A particle in a polyiamond of 37 triangles

·· ·· ▼A ▲B ▼C ·· ·· ·· ··
·· ·· ▲D ▼E ▲F ▼G ·· ·· ··
▼H ▲I ▼J ▲K ▼L ▲M ▼N ·· ··
▲O ▼P ▲Q ▼R ▲S ▼T ▲U ▼V ▲W
·· ▲X ▼Y ▲Z ▼a ▲b ▼c ▲d ··
▲e ▼f ▲g ▼h ▲i ▼j ·· ▼k ··

These equilateral triangles of side 1 are joined along their common edges. Bound the lowest eigenvalue λ₁ of the continuum −∇² with hard walls. How much must be known about the higher levels?

Bounds are rounded outwards (lower ones down, upper ones up), and the tabulated levels μ are rounded down and Ritz values up. Gaps come from the printed bounds.

The area is 37√3/4, so Faber–Krahn gives λ₁ ≥ 1.134. Along the three lattice directions, chord lengths ℓ are at most (6, 5, 4) in L and T; (5, 5, 4) in Q and R; (6, 4, 4) in M. Each chord costs at least π²/ℓ², |∇ψ|² is 2/3 of the three squared derivatives' sum, and no triangle, listed or not, has a smaller Σ1/ℓ² than the first, so λ₁ ≥ (2π²/3)(1/36 + 1/25 + 1/16) ≥ 0.8571.

Crouzeix–Raviart functions are linear on each triangle and match only at edge midpoints. Their lowest level μ obeys μu = 16u − 4s, where s sums u over the other edges of an edge's two triangles. By Collatz–Wielandt, the largest s/u for any positive u on the 43 inner edges bounds μ from below:

edge | u | s | s/u ≤
AB | 8 | 8 + 19 = 27 | 3.375
BC | 8 | 8 + 19 = 27 | 3.375
BE | 19 | 8 + 8 + 23 + 30 = 69 | 3.632
DE | 23 | 19 + 35 + 30 = 84 | 3.653
DJ | 35 | 23 + 43 + 60 = 126 | 3.600
EF | 30 | 19 + 23 + 21 + 47 = 110 | 3.667
FG | 21 | 30 + 47 = 77 | 3.667
FL | 47 | 30 + 21 + 65 + 55 = 171 | 3.639
HI | 23 | 43 + 40 = 83 | 3.609
IJ | 43 | 35 + 23 + 40 + 60 = 158 | 3.675
IP | 40 | 23 + 43 + 26 + 55 = 147 | 3.675
JK | 60 | 35 + 43 + 65 + 77 = 220 | 3.667
KL | 65 | 47 + 60 + 77 + 55 = 239 | 3.677
KR | 77 | 60 + 65 + 75 + 83 = 283 | 3.676
LM | 55 | 47 + 65 + 31 + 59 = 202 | 3.673
MN | 31 | 55 + 59 = 114 | 3.678
MT | 59 | 55 + 31 + 75 + 56 = 217 | 3.678
OP | 26 | 40 + 55 = 95 | 3.654
PQ | 55 | 40 + 26 + 75 + 61 = 202 | 3.673
QR | 75 | 77 + 55 + 61 + 83 = 276 | 3.680
QY | 61 | 55 + 75 + 37 + 57 = 224 | 3.673
RS | 83 | 77 + 75 + 75 + 77 = 304 | 3.663
ST | 75 | 59 + 83 + 77 + 56 = 275 | 3.667
Sa | 77 | 83 + 75 + 65 + 59 = 282 | 3.663
TU | 56 | 59 + 75 + 29 + 42 = 205 | 3.661
UV | 29 | 56 + 42 + 8 = 106 | 3.656
Uc | 42 | 56 + 29 + 43 + 25 = 153 | 3.643
VW | 8 | 29 | 3.625
XY | 37 | 61 + 16 + 57 = 134 | 3.622
Xf | 16 | 37 + 8 + 13 = 58 | 3.625
YZ | 57 | 61 + 37 + 65 + 46 = 209 | 3.667
Za | 65 | 77 + 57 + 46 + 59 = 239 | 3.677
Zh | 46 | 57 + 65 + 23 + 23 = 168 | 3.653
ab | 59 | 77 + 65 + 43 + 32 = 217 | 3.678
bc | 43 | 42 + 59 + 32 + 25 = 158 | 3.675
bj | 32 | 59 + 43 + 15 = 117 | 3.657
cd | 25 | 42 + 43 + 7 = 92 | 3.680
dk | 7 | 25 | 3.572
ef | 8 | 16 + 13 = 29 | 3.625
fg | 13 | 16 + 8 + 23 = 47 | 3.616
gh | 23 | 46 + 13 + 23 = 82 | 3.566
hi | 23 | 46 + 23 + 15 = 84 | 3.653
ij | 15 | 32 + 23 = 55 | 3.667

So μ ≥ 16 − 4×92/25 = 32/25, from QR and cd. Liu's bound 1/λ₁ ≤ 1/μ + (0.1893h)² allows for what such functions miss on triangles of side h. With h = 1 it gives λ₁ ≥ 1.223. From above, take a continuous piecewise linear ψ with these values on the lattice with h = 1/2, where dots lie on the wall:

         ·   ·   ·   ·   ·
           ·   0   0   ·
             ·   2   ·   ·   ·
           ·   4   5   2   ·
 ·   ·   ·   6   9   7   ·   ·   ·
   ·   3   8  13  14  10   4   ·
     ·   7  14  18  17  11   ·   ·   ·
   ·   3  10  17  20  17  10   3   1   ·
 ·   ·   ·  13  19  19  14   7   ·   ·   ·
       ·   8  14  17  15   9   3   ·
     ·   4   9  12  12   7   ·   1   ·
   ·   1   4   6   6   5   ·   ·   ·
 ·   ·   ·   ·   ·   ·   ·       ·

With Σψ² = 5494 and Σψψ′ = 14664 over neighbouring pairs, λ₁ ≤ 32(16482 − 14664)/(16482 + 14664) ≤ 1.868. On finer meshes, the same two methods give:

h | edges | μ | lower | upper | gap/upper | time
1/2 | 197 | 1.538 | 1.517 | 1.855 | 18% | 10 ms
1/4 | 838 | 1.61986 | 1.614 | 1.744 | 7.5% | 30 ms
1/8 | 3452 | 1.653 | 1.651 | 1.704 | 3.1% | 70 ms
1/16 | 14008 | 1.667 | 1.666 | 1.689 | 1.4% | 0.8 s (also bounding λ₂ to λ₅)

The finest mesh also proves λ₂ ≥ ρ = 3.44. For a normalized trial state u of energy Λ < ρ and a field σ with div σ = −Λu, let η² = ∫|σ − ∇u|². Lehmann–Goerisch gives 1/λ₁ ≤ 1/Λ + ρη²/(Λ²(ρ − Λ)).

degree | triangles | η² | lower | upper Λ | gap/upper | time
2 | 148 | 0.041 | 1.628 | 1.706 | 4.6% | 20 ms
4 | 148 | 0.011 | 1.663 | 1.685 | 1.3% | 20 ms
2 | 328, graded | 0.0053 | 1.671 | 1.6822 | 0.67% | 20 ms
4 | 508, graded | 5.0×10⁻⁵ | 1.677483 | 1.677581 | 0.0058% | 70 ms

Keep degree 4 without grading, whose lowest Ritz values are 1.685, 3.462, 4.671 and 5.958. With n states, ρ must bound level n + 1 and exceed the n-th of these.

n | source of ρ | ρ | λ₁ ≥ | gap/1.685
1 | two equal discs (Krahn–Szegő) | 2.26 | 1.643 | 2.5%
1 | h = 1/2 | 3.16 | 1.661 | 1.4%
1 | h = 1/4 | 3.35 | 1.662 | 1.4%
1 | h = 1/16 | 3.44 | 1.663 | 1.3%
2 | h = 1/16 | 4.61 | 1.667 | 1.1%
4 | h = 1/16 | 7.01 | 1.670 | 0.89%